Which excitation classes a density-matrix bound needs: H₂SiCHCHCH₂, (6e, 6o)

The model geometry is planar Cs, with these bond lengths in Å: C1–C2 1.34; C2–C3 1.43; Si–C3 1.77; C1–H1 1.08; C1–H2 1.08; C2–H3 1.08; C3–H4 1.08; Si–H5 1.46; Si–H6 1.46. Angles: C3–C2–C1 124°, Si–C3–C2 125°, H3–C2–C1 119°, H1–C1–C2 122°, H2–C1–C2 121°, H4–C3–C2 115°, H5–Si–C3 123°, H6–Si–C3 125°. Dihedrals: Si–C3–C2–C1 180°, C3–C2–C1–H1 180°, H5–Si–C3–C2 180°. H is the Coulomb Hamiltonian of 6 electrons in the 6 natural orbitals of a ¹A′ CASSCF/cc-pVDZ solution, with 16 inner orbitals (15 a′, 1 a″) kept full. This finite model is defined by its integrals in double precision, and its lower bounds say nothing about the continuum.

Orbitals (Cs labels; main atomic weights):
1 (a′): σ(C2–C3); C3 2p 39%, C2 2p 37%
2 (a″): π(C–C); C2 2p 42%, C3 2p 27%, C1 2p 24%
3 (a″): π(Si–C3); Si 3p 39%, C1 2p 28%, C3 2p 25%
4 (a″): π*(C1–C2, Si–C3); Si 3p 45%, C1 2p 26%
5 (a″): π*(C–C); C2 2p 43%, C3 2p 26%, C1 2p 23%
6 (a′): σ*(C2–C3); C3 2p 29%, C2 2p 29%, C2 2s 20%

The determinant Φ with occupations |222000⟩ lies at −405.9450 hartree. E is H's lowest singlet eigenvalue, in millihartree (mEh) from there, and −E will be called the correlation energy. If operators are sorted by whether each index is filled or empty in Φ, which classes tighten the lower bound?

Energy bounds are rounded outwards (lower ones down, upper ones up). The gaps and percentages that follow come from the printed numbers.

⟨H⟩ is linear in the one- and two-electron density matrices (the moments), so its minimum under conditions that every state obeys is a lower bound, here certified in interval arithmetic. The minimizing moments are called the optimum. With annihilators a, occupations n = a†a and their total N, ⟨B†B⟩ ≥ 0 for any linear combination B of monomials aa (D), a†a† (Q) or a†a (G). For aaa (T1) or a†aa (T2), the three-electron terms cancel in ⟨B†B + BB†⟩ ≥ 0. The moments are spin-invariant, and obey the sum rules ⟨X(N − 6)⟩ = ⟨XS_z⟩ = 0 for X = 1 or a†a.

Full CI (95 ¹A′ functions) gives a state Ψ with the leading weights |222000⟩ 0.880, |220200⟩ 0.057, |211110⟩ 0.034, |202020⟩ 0.0078, |022002⟩ 0.0046, |112011⟩ 0.0042 and occupations 1.983, 1.932, 1.838, 0.164, 0.067, 0.017. Ψ proves E ≤ −76.921 and is numerically exact, so a lower bound's gap to that is its own slack. DQG gives E ≥ −85.01 in 0.08 s, a gap of 8.089 mEh, or 11% of the correlation energy.

Write o for an annihilator on the filled orbitals 1, 2 and 3, and v for one on the empty 4, 5 and 6. The column Φ has ⟨B†B⟩, or ⟨B†B + BB†⟩, in Φ for a monomial B on distinct spin orbitals. Moments are uncertified. Barring one class of monomials from the B of DQG gives:
class | monomials | Φ | E ≥ without it | factor on the gap
oo (D) | C(6,2) = 15 | 1 | −86.63 | ×1.20
ov (D) | 6×6 = 36 | 0 | −86.30 | ×1.16
vv (D) | C(6,2) = 15 | 0 | −86.76 | ×1.22
o†o† (Q) | C(6,2) = 15 | 0 | −86.96 | ×1.24
o†v† (Q) | 6×6 = 36 | 0 | −85.43 | ×1.05
v†v† (Q) | C(6,2) = 15 | 1 | −86.80 | ×1.22
o†o (G) | 6×6 = 36 | 0 | −144.1 | ×8.30
o†v (G) | 6×6 = 36 | 0 | −220.9 | ×17.8
v†o (G) | 6×6 = 36 | 1 | −182.8 | ×13.1
v†v (G) | 6×6 = 36 | 0 | −145.1 | ×8.43

Without vv, the optimum violates D, for example on orbitals 3 [π(Si–C3)], 4 [π*(C1–C2, Si–C3)] and 6 [σ*(C2–C3)]. Take B₁ = a₃↓a₃↑, B₂ = a₄↓a₄↑ and B₃ = a₆↓a₆↑.
rounded mean of | Ψ | optimum
B₁†B₁ = n₃↑n₃↓ | 0.901 | 0.905
B₂†B₂ = n₄↑n₄↓ | 0.064 | 0.068
B₃†B₃ = n₆↑n₆↓ | 0.005 | 0.007
B₁†B₂ = a†₃↑a†₃↓a₄↓a₄↑ | −0.230 | −0.240
B₁†B₃ = a†₃↑a†₃↓a₆↓a₆↑ | −0.001 | −0.023
B₂†B₃ = a†₄↑a†₄↓a₆↓a₆↑ | 0.002 | −0.020
For B = B₁ + 3B₂ + 3B₃, the last column gives ⟨B†B⟩ = 0.905 + 9×0.068 + 9×0.007 − 6×0.240 − 6×0.023 − 18×0.020 = −0.358, against 0.172 in Ψ.

Without o†o†, the optimum violates Q, for example on orbitals 1 [σ(C2–C3)], 3 [π(Si–C3)] and 4 [π*(C1–C2, Si–C3)]. Take B₁ = a†₄↑a†₄↓, B₂ = a†₃↑a†₃↓ and B₃ = a†₁↑a†₁↓.
rounded mean of | Ψ | optimum
B₁†B₁ = (1−n₄↑)(1−n₄↓) = 1 − n₄↑ − n₄↓ + n₄↑n₄↓ | 0.900 | 0.903
B₂†B₂ = (1−n₃↑)(1−n₃↓) = 1 − n₃↑ − n₃↓ + n₃↑n₃↓ | 0.063 | 0.068
B₃†B₃ = (1−n₁↑)(1−n₁↓) = 1 − n₁↑ − n₁↓ + n₁↑n₁↓ | 0.005 | 0.007
B₁†B₂ = a₄↓a₄↑a†₃↑a†₃↓ = a†₃↑a†₃↓a₄↓a₄↑ | −0.230 | −0.237
B₁†B₃ = a₄↓a₄↑a†₁↑a†₁↓ = a†₁↑a†₁↓a₄↓a₄↑ | −0.010 | −0.072
B₂†B₃ = a₃↓a₃↑a†₁↑a†₁↓ = a†₁↑a†₁↓a₃↓a₃↑ | 0.003 | −0.014
For B = B₁ + 3B₂ + 3B₃, the last column gives ⟨B†B⟩ = 0.903 + 9×0.068 + 9×0.007 − 6×0.237 − 6×0.072 − 18×0.014 = −0.528, against 0.126 in Ψ.

Without o†v, the optimum violates G, for example on orbitals 2 [π(C–C)], 3 [π(Si–C3)], 4 [π*(C1–C2, Si–C3)] and 5 [π*(C–C)]. Take B₁ = a†₄↑a₃↑, B₂ = a†₃↓a₄↓ and B₃ = a†₂↑a₅↑.
rounded mean of | Ψ | optimum
B₁†B₁ = n₃↑(1−n₄↑) = n₃↑ − n₃↑n₄↑ | 0.903 | 0.834
B₂†B₂ = (1−n₃↓)n₄↓ = n₄↓ − n₃↓n₄↓ | 0.066 | 0.120
B₃†B₃ = (1−n₂↑)n₅↑ = n₅↑ − n₂↑n₅↑ | 0.018 | 0.098
B₁†B₂ = a†₃↑a₄↑a†₃↓a₄↓ = a†₃↑a†₃↓a₄↓a₄↑ | −0.230 | −0.277
B₁†B₃ = a†₃↑a₄↑a†₂↑a₅↑ = −a†₂↑a†₃↑a₅↑a₄↑ | 0.037 | 0.271
B₂†B₃ = a†₄↓a₃↓a†₂↑a₅↑ = −a†₂↑a†₄↓a₅↑a₃↓ | −0.012 | 0.003
For B = B₁ + 2B₂ − 2B₃, the last column gives ⟨B†B⟩ = 0.834 + 4×0.120 + 4×0.098 − 4×0.277 − 4×0.271 − 8×0.003 = −0.510, against 0.267 in Ψ.

Now add one three-index class to DQG. An eigenvalue is the least value of a condition's mean square over B with coefficients of norm 1, here at the DQG optimum (– if above −10⁻⁵).
class | monomials | Φ | eigenvalue | E ≥ | gap closed
ooo (T1) | C(6,3) = 20 | 1 | – | −85.01 | 0%
oov (T1) | C(6,2)×6 = 90 | 0 | −0.0054 | −82.09 | 36%
ovv (T1) | 6×C(6,2) = 90 | 0 | −0.0055 | −82.69 | 29%
vvv (T1) | C(6,3) = 20 | 1 | – | −85.01 | 0%
o†oo (T2) | 6×C(6,2) = 90 | 0 | −0.00006 | −85.01 | 0%
o†ov (T2) | 6×6×6 = 216 | 0 | −0.0074 | −82.74 | 28%
o†vv (T2) | 6×C(6,2) = 90 | 1 | – | −85.01 | 0%
v†oo (T2) | 6×C(6,2) = 90 | 1 | – | −85.01 | 0%
v†ov (T2) | 6×6×6 = 216 | 0 | −0.0078 | −82.45 | 32%
v†vv (T2) | 6×C(6,2) = 90 | 0 | −0.00054 | −85.01 | 0%

Within oov, the DQG optimum violates T1, for example on orbitals 2 [π(C–C)], 3 [π(Si–C3)] and 4 [π*(C1–C2, Si–C3)]. Take B₁ = a₄↑a₃↓a₂↑ and B₂ = a₄↓a₃↑a₂↑ (braces are anticommutators).
rounded mean of | Ψ | DQG
{B₁†, B₁} = n₂↑n₃↓n₄↑ + (1−n₂↑)(1−n₃↓)(1−n₄↑) = 1 − n₂↑ − n₃↓ − n₄↑ + n₂↑n₃↓ + n₂↑n₄↑ + n₃↓n₄↑ | 0.0097 | 0.0055
{B₂†, B₂} = n₂↑n₃↑n₄↓ + (1−n₂↑)(1−n₃↑)(1−n₄↓) | 0.0033 | 0.0022
{B₁†, B₂} = [n₂↑ + (1−n₂↑)]a†₃↓a†₄↑a₄↓a₃↑ = a†₃↓a†₄↑a₄↓a₃↑ | 0.0052 | 0.0062
In the last column the cross term's size exceeds the Cauchy–Schwarz limit √(0.0055×0.0022) = 0.0035. For B = B₁ − B₂, ⟨B†B + BB†⟩ = 0.0055 + 0.0022 − 2×0.0062 = −0.0047, against 0.0026 in Ψ. Alone, this 2×2 block gives E ≥ −84.90, closing 1.4% of the gap.

Two classes in the same B also bring their cross terms. The best six of the 21 pairs within T1 or T2:
pair | their separate shares | E ≥ | gap closed
oov with ovv | 36% and 29% | −79.86 | 64%
o†ov with v†ov | 28% and 32% | −80.50 | 56%
o†oo with v†ov | 0% and 32% | −80.74 | 53%
o†ov with v†vv | 28% and 0% | −80.88 | 51%
oov with vvv | 36% and 0% | −81.21 | 47%
o†vv with v†ov | 0% and 32% | −81.22 | 47%

Across oov and ovv, the DQG optimum violates T1, for example on orbitals 1 [σ(C2–C3)], 2 [π(C–C)], 3 [π(Si–C3)], 4 [π*(C1–C2, Si–C3)], 5 [π*(C–C)] and 6 [σ*(C2–C3)]. Take B₁ = a₆↓a₅↑a₂↑, B₂ = a₆↓a₄↑a₃↑ and B₃ = a₅↑a₃↑a₁↓.
rounded mean of | Ψ | DQG
{B₁†, B₁} = n₂↑n₅↑n₆↓ + (1−n₂↑)(1−n₅↑)(1−n₆↓) = 1 − n₂↑ − n₅↑ − n₆↓ + n₂↑n₅↑ + n₂↑n₆↓ + n₅↑n₆↓ | 0.01597 | 0.01312
{B₂†, B₂} = n₃↑n₄↑n₆↓ + (1−n₃↑)(1−n₄↑)(1−n₆↓) | 0.01510 | 0.01281
{B₃†, B₃} = n₁↓n₃↑n₅↑ + (1−n₁↓)(1−n₃↑)(1−n₅↑) | 0.01443 | 0.00971
{B₁†, B₂} = [n₆↓ + (1−n₆↓)]a†₂↑a†₅↑a₄↑a₃↑ = a†₂↑a†₅↑a₄↑a₃↑ | −0.01248 | −0.01292
{B₁†, B₃} = −[n₅↑ + (1−n₅↑)]a†₂↑a†₆↓a₃↑a₁↓ = −a†₂↑a†₆↓a₃↑a₁↓ | 0.00083 | 0.00152
{B₂†, B₃} = −[n₃↑ + (1−n₃↑)]a†₄↑a†₆↓a₅↑a₁↓ = −a†₄↑a†₆↓a₅↑a₁↓ | 0.00047 | 0.00068
For B = 3B₁ + 3B₂ − B₃, the last column gives ⟨B†B + BB†⟩ = 9×0.01312 + 9×0.01281 + 0.00971 − 18×0.01292 − 6×0.00152 − 6×0.00068 = −0.00268, against 0.06162 in Ψ. Alone, this 3×3 block gains next to nothing.

Across o†ov and v†ov, the DQG optimum violates T2, for example on orbitals 1 [σ(C2–C3)], 4 [π*(C1–C2, Si–C3)], 5 [π*(C–C)] and 6 [σ*(C2–C3)]. Take B₁ = a†₄↑a₆↑a₁↑ and B₂ = a†₁↓a₅↓a₁↑.
rounded mean of | Ψ | DQG
{B₁†, B₁} = n₁↑(1−n₄↑)n₆↑ + (1−n₁↑)n₄↑(1−n₆↑) = n₄↑ − n₁↑n₄↑ + n₁↑n₆↑ − n₄↑n₆↑ | 0.00103 | 0.00072
{B₂†, B₂} = n₁↑(1−n₁↓)n₅↓ + (1−n₁↑)n₁↓(1−n₅↓) | 0.00222 | 0.00040
{B₁†, B₂} = −[n₁↑ + (1−n₁↑)]a†₁↓a†₆↑a₅↓a₄↑ = −a†₁↓a†₆↑a₅↓a₄↑ | −0.00004 | −0.00079
In the last column the cross term's size exceeds the Cauchy–Schwarz limit √(0.00072×0.00040) = 0.00054. For B = B₁ + B₂, ⟨B†B + BB†⟩ = 0.00072 + 0.00040 − 2×0.00079 = −0.00046, against 0.00317 in Ψ. Alone, this 2×2 block gains next to nothing.

From the best pair, classes are added according to the eigenvalue that they expose at the last optimum.
added | eigenvalue | spin-adapted operators | E ≥ | gap over −E | DQG gap closed | seconds
oov, ovv | −0.0064 | 72 | −79.86 | 3.8% | 64% | 0.1
ooo | −0.0038 | 81 | −78.605 | 2.2% | 79% | 0.09
vvv | −0.00088 | 90 | −78.332 | 1.8% | 83% | 0.1
o†oo, v†ov | −0.00035 | 207 | −78.304 | 1.8% | 83% | 0.2
o†vv | −0.00087 | 243 | −77.887 | 1.3% | 88% | 0.2
o†ov | −0.00064 | 324 | −77.632 | 0.92% | 91% | 0.3
v†vv | −0.00032 | 360 | −77.378 | 0.59% | 94% | 0.4
v†oo | −0.00015 | 396 | −77.134 | 0.28% | 97% | 0.5

With 18% of the operators, oov and ovv bring 65% of what all of T1 and T2 bring.